Certified bond orders and charges of a C₁₂H₆ hydrocarbon with four pentagons in the Hubbard model

The molecule is C₁₂H₆, with the SMILES C1=CC2=C3C4=C(C=CC4=C2)C=C13. Its 12 carbons, numbered in that order, have one π orbital each, and the 15 bonds are 1–2–…–10, 11–12, 1–12, 3–10, 4–12, 5–9 and 6–11. The Hamiltonian is H = −t Σ hᵢⱼ + U Σ nᵢ↑nᵢ↓, where hᵢⱼ = Σσ (c†ᵢσ cⱼσ + h.c.) hops along a bond. Here t = 1 and U = 3, so energies are in units of t.

Consider the lowest state of this finite lattice model with 12 π electrons and total spin S = Sᶻ = 0, or the equal mixture if there are several. We bound its expectation values of 12 local operators X, such as h₄₅, n₁₀, n₁↑n₁↓ and S₄·S₅. A bond's order is ⟨hᵢⱼ⟩/2.

Bounds are rounded outwards (lower ones down, upper ones up, after a tiny safety margin that can shift even round values). Ratios and percentages come from the printed numbers.

The Hückel levels are −2.618, −1.861, −1.618, −1, −0.618, −0.382, −0.254, 0.618, 1.618, 2 (twice) and 2.115, so 12 free electrons close a shell below a gap of 0.128. Atom by atom, the frontier orbitals are (0.17, 0.17, −0.11, 0.34, 0.34, −0.11, 0.17, 0.17, −0.11, −0.55, −0.55, −0.11) at −0.382 and (0.33, 0.33, −0.25, −0.40, 0.40, 0.25, −0.33, −0.33, 0.25, 0, 0, −0.25) at −0.254. A Lanczos vector of spin 0 over 853,776 determinants shows that the lowest singlet has ⟨H⟩ ≤ −9.1182, against −7.9039 for the best determinant found, a correlation energy of 1.2143. So that singlet's ⟨X⟩ lies between the least and greatest values over all moments that obey its ceiling on ⟨H⟩, make ⟨A†B⟩ a positive semidefinite matrix, and have ⟨A†Z⟩ = 0 for Z = Σnᵢ − 12 and the total Sᶻ and S⁺. They are also invariant under spin rotations and the four permutations of the atoms that preserve H. A and B run over 1, cᵢσ, nᵢ, nᵢ↑nᵢ↓, cᵢ↑cᵢ↓ and the spins Sᵢ and the families below, together with adjoints, spin-rotated images and i ↔ j.

level | added | moments | ⟨H⟩ ≥ | room under the ceiling | room/correlation energy | seconds for all X
1 | nᵢ↓cᵢ↑ on the 12 atoms | 202 | −10.5820 | 1.4638 | 121% | 2.4
2 | Sᶻᵢcⱼ↑ + S⁻ᵢcⱼ↓ on the 15 bonds | 462 | −9.7885 | 0.6703 | 55% | 8.5
3 | Sᶻᵢcₖ↑ + S⁻ᵢcₖ↓ on the 24 pairs i, k two bonds apart; c†ᵢσ cⱼσ′ and cᵢσ cⱼσ′ on the 15 bonds | 1504 | −9.5660 | 0.4478 | 37% | 87
4 | stationarity conditions, ⟨[H, A†B]⟩ = 0, true of any eigenstate, for A and B of the form cᵢ↑ or nᵢ↓cᵢ↑ | 1543 | −9.5649 | 0.4467 | 37% | 99

Each end of each interval on ⟨X⟩ has its own verified certificate.

X | free electrons | level 1 | level 2 | level 3 | level 4 | symmetry-averaged trial state
h₁₂ | 1.107 | [−0.10, 1.92] | [0.28, 1.77] | [0.461, 1.683] | [0.553, 1.569] | 1.032
h₁,₁₂ | 1.277 | [0.13, 1.64] | [0.34, 1.51] | [0.434, 1.431] | [0.489, 1.344] | 1.077
h₃₄ | 0.633 | [0.08, 1.36] | [0.21, 1.24] | [0.271, 1.178] | [0.369, 1.129] | 0.569
h₃,₁₀ | 1.193 | [0.26, 1.39] | [0.51, 1.33] | [0.611, 1.286] | [0.668, 1.213] | 1.047
h₄₅ | 1.569 | [−0.78, 1.96] | [−0.27, 1.86] | [0.042, 1.797] | [0.144, 1.635] | 1.323
h₄₅ − h₃₄ | 0.936 | [−1.78, 1.78] | [−1.27, 1.57] | [−0.968, 1.448] | [−0.840, 1.212] | 0.754
n₁ | 0.906 | [0.70, 1.28] | [0.78, 1.19] | [0.828, 1.153] | [0.889, 1.092] | 0.983
n₁₀ | 1.127 | [0.49, 1.48] | [0.64, 1.34] | [0.722, 1.282] | [0.823, 1.150] | 1.038
n₁↑n₁↓ | 0.205 | [0.00, 0.34] | [0.02, 0.27] | [0.035, 0.246] | [0.060, 0.214] | 0.125
n₁₀↑n₁₀↓ | 0.318 | [−0.01, 0.51] | [0.00, 0.38] | [0.010, 0.336] | [0.038, 0.262] | 0.155
S₃·S₄ | −0.038 | [−0.70, 0.70] | [−0.45, 0.11] | [−0.362, 0.062] | [−0.350, 0.059] | −0.060
S₄·S₅ | −0.231 | [−0.74, 0.74] | [−0.67, 0.22] | [−0.635, 0.162] | [−0.552, 0.155] | −0.406

No level proves that bond 4–5 has a higher order than 3–4, that the interaction lowers ⟨n₁↑n₁↓⟩, that the interaction lowers ⟨S₄·S₅⟩, that atom 10 has a negative π charge or that atom 1 has a positive π charge, as in the trial state. Subtracting level 4's intervals of h₄₅ and h₃₄ would give [−0.985, 1.266], 1.10 times as wide as bounding the difference itself. Stationarity narrows the intervals by 4% for S₃·S₄ up to 42% for n₁₀.

A worse trial state raises the ceiling. At level 3 the interval for h₃₄ then grows like this:

ceiling raised by | room | interval | width/√room
0 | 0.4478 | [0.271, 1.178] | 1.4
0.4 | 0.8478 | [0.119, 1.282] | 1.3
1 | 1.4478 | [−0.042, 1.359] | 1.2
7 | 7.4478 | [−0.923, 1.415] | 0.86

From the first row to the third, the width goes as the room to the power 0.37.